The hyperfine ground state of a metal ion with 17 nuclei

A spin 1, S₁, has H = Σ A S₁·I (model values, MHz) with 1 × ⁵¹V (I = 7/2, A = 40), 4 × ³¹P (I = 1/2, A = 24), 4 × ¹H (I = 1/2, A = 10), 1 × ¹H (I = 1/2, A = 8), 1 × ¹⁹F (I = 1/2, A = 2) and 6 × ¹H (I = 1/2, A = 1). Bound the lowest energy E₀.

Bounds are rounded outwards (lower ones down, upper ones up), term by term in the sums for δ. Errors come from the printed bounds.

E₀ is at least the sum of the minima of H's parts, and for spins a ≤ b a dot product lies between −a(b+1) and ab. Nucleus by nucleus, E₀ ≥ −40×1×(7/2 + 1) − 4×24×(1/2)×(1 + 1) − 4×10×(1/2)×(1 + 1) − 8×(1/2)×(1 + 1) − 2×(1/2)×(1 + 1) − 6×1×(1/2)×(1 + 1) = −332.

Call the groups' total spins S₂ to S₇. A star of bonds has no sign problem, so by Perron–Frobenius the ground state has each at its largest size, K = 7/2 for S₂, 4×1/2 = 2 for S₃, 4×1/2 = 2 for S₄, 1/2 for S₅, 1/2 for S₆ and 6×1/2 = 3 for S₇. Lieb–Mattis gives its total spin, S = |7/2 + 2 + 2 + 1/2 + 1/2 + 3 − 1| = 21/2. The collinear state gives E₀ ≤ −1×(40×7/2 + 24×2 + 10×2 + 8×1/2 + 2×1/2 + 1×3) = −216, and group by group E₀ ≥ −40×1×(7/2 + 1) − 24×1×(2 + 1) − 10×1×(2 + 1) − 8×(1/2)×(1 + 1) − 2×(1/2)×(1 + 1) − 1×1×(3 + 1) = −296.

Slice the couplings into nested layers, each with one coupling to a sum of spins S(…):
  16 S₁·S₂ ≥ −16×1×(7/2 + 1) = −72
  14 S₁·S(2,3) ≥ −14×1×(11/2 + 1) = −91
  2 S₁·S(2,3,4) ≥ −2×1×(15/2 + 1) = −17
  6 S₁·S(2,3,4,5) ≥ −6×1×(8 + 1) = −54
  S₁·S(2…6) ≥ −1×1×(17/2 + 1) = −9.5
  S₁·S(2…7) ≥ −1×1×(23/2 + 1) = −12.5
So E₀ ≥ −256.

Split S₁ into 2 spins 1/2, and minimize each alone. For spin 1/2 and A > 0 the ground state has every group up and the central spin down, mixed with single flip-flops. Its energy is −ΣAK/2 − δ, where the secular equation reads δ = Σ A²K/(2ΣAK + 2δ − A). Here 2ΣAK = 432 and A²K = 40²×7/2 = 5600, 24²×2 = 1152, 10²×2 = 200, 8²×1/2 = 32, 2²×1/2 = 2, 1²×3 = 3. The right side falls with δ, so upper and lower bounds alternate, starting from half the largest A:
  δ ≤ 20 gives δ ≥ 5600/432 + 1152/448 + 200/462 + 32/464 + 2/470 + 3/471 ≥ 12.96 + 2.57 + 0.43 + 0.06 + 0.004 + 0.006 = 16.03
  δ ≥ 16.03 gives δ ≤ 5600/424.06 + 1152/440.06 + 200/454.06 + 32/456.06 + 2/462.06 + 3/463.06 ≤ 13.21 + 2.62 + 0.45 + 0.08 + 0.005 + 0.007 = 16.372
  δ ≤ 16.372 gives δ ≥ 5600/424.744 + 1152/440.744 + 200/454.744 + 32/456.744 + 2/462.744 + 3/463.744 ≥ 13.184 + 2.613 + 0.439 + 0.07 + 0.004 + 0.006 = 16.316
  δ ≥ 16.316 gives δ ≤ 5600/424.632 + 1152/440.632 + 200/454.632 + 32/456.632 + 2/462.632 + 3/463.632 ≤ 13.188 + 2.615 + 0.44 + 0.071 + 0.005 + 0.007 = 16.326
So E₀ ≥ −2×(432/4 + 16.326) = −248.652.

From above, couple spins of sizes a and b to c (a ⊗ b → c), step by step. In a coupled state Sᵢ acts as gᵢS(X) (projection theorem), with g = 1 at first. Joining X to Y adds the energy G times the product S(X)·S(Y), where G = Σ A gᵢgⱼ over the bonds between them:
  Align S(2,3) to 11/2: g = 4/11 for spin 2 and 7/11 for spin 7/2.
  Align S(4,5,6,7) to 6: g = 1/12 for spin 1/2, 1/3 for spin 2 and 1/2 for spin 3.
  S₁ with S(2,3), 1 ⊗ 11/2 → 9/2: product (24.75 − 2 − 35.75)/2 = −6.5, G = 40×(7/11) + 24×(4/11) = 376/11, energy −2444/11; g scales by (2 − 6.5)/24.75 = −2/11 and 13/11.
  S(1,2,3) with S(4,5,6,7), 9/2 ⊗ 6 → 21/2: product (120.75 − 24.75 − 42)/2 = 27, G = 10×(−2/11)×(1/3) + 8×(−2/11)×(1/12) + 2×(−2/11)×(1/12) + 1×(−2/11)×(1/2) = −28/33, energy −252/11.
So E₀ ≤ −2444/11 − 252/11 = −2696/11, with S = 21/2.

Diagonalizing 26 states certifies −248.33 ≤ E₀ ≤ −248.32 MHz. Measured from the upper end, and relative to the 32.32 that it gains below the collinear state, the errors are 259% for nuclei, 148% for groups, 24% for layers, 1.0% for δ and 10% for the coupled state. At total Sᶻ = 21/2, ⟨Sᶻ⟩ ≈ −0.850 for S₁, 3.380 for S₂, 1.975 for S₃, 1.996 for S₄, 0.499 for S₅, 0.500 for S₆ and 3.000 for S₇.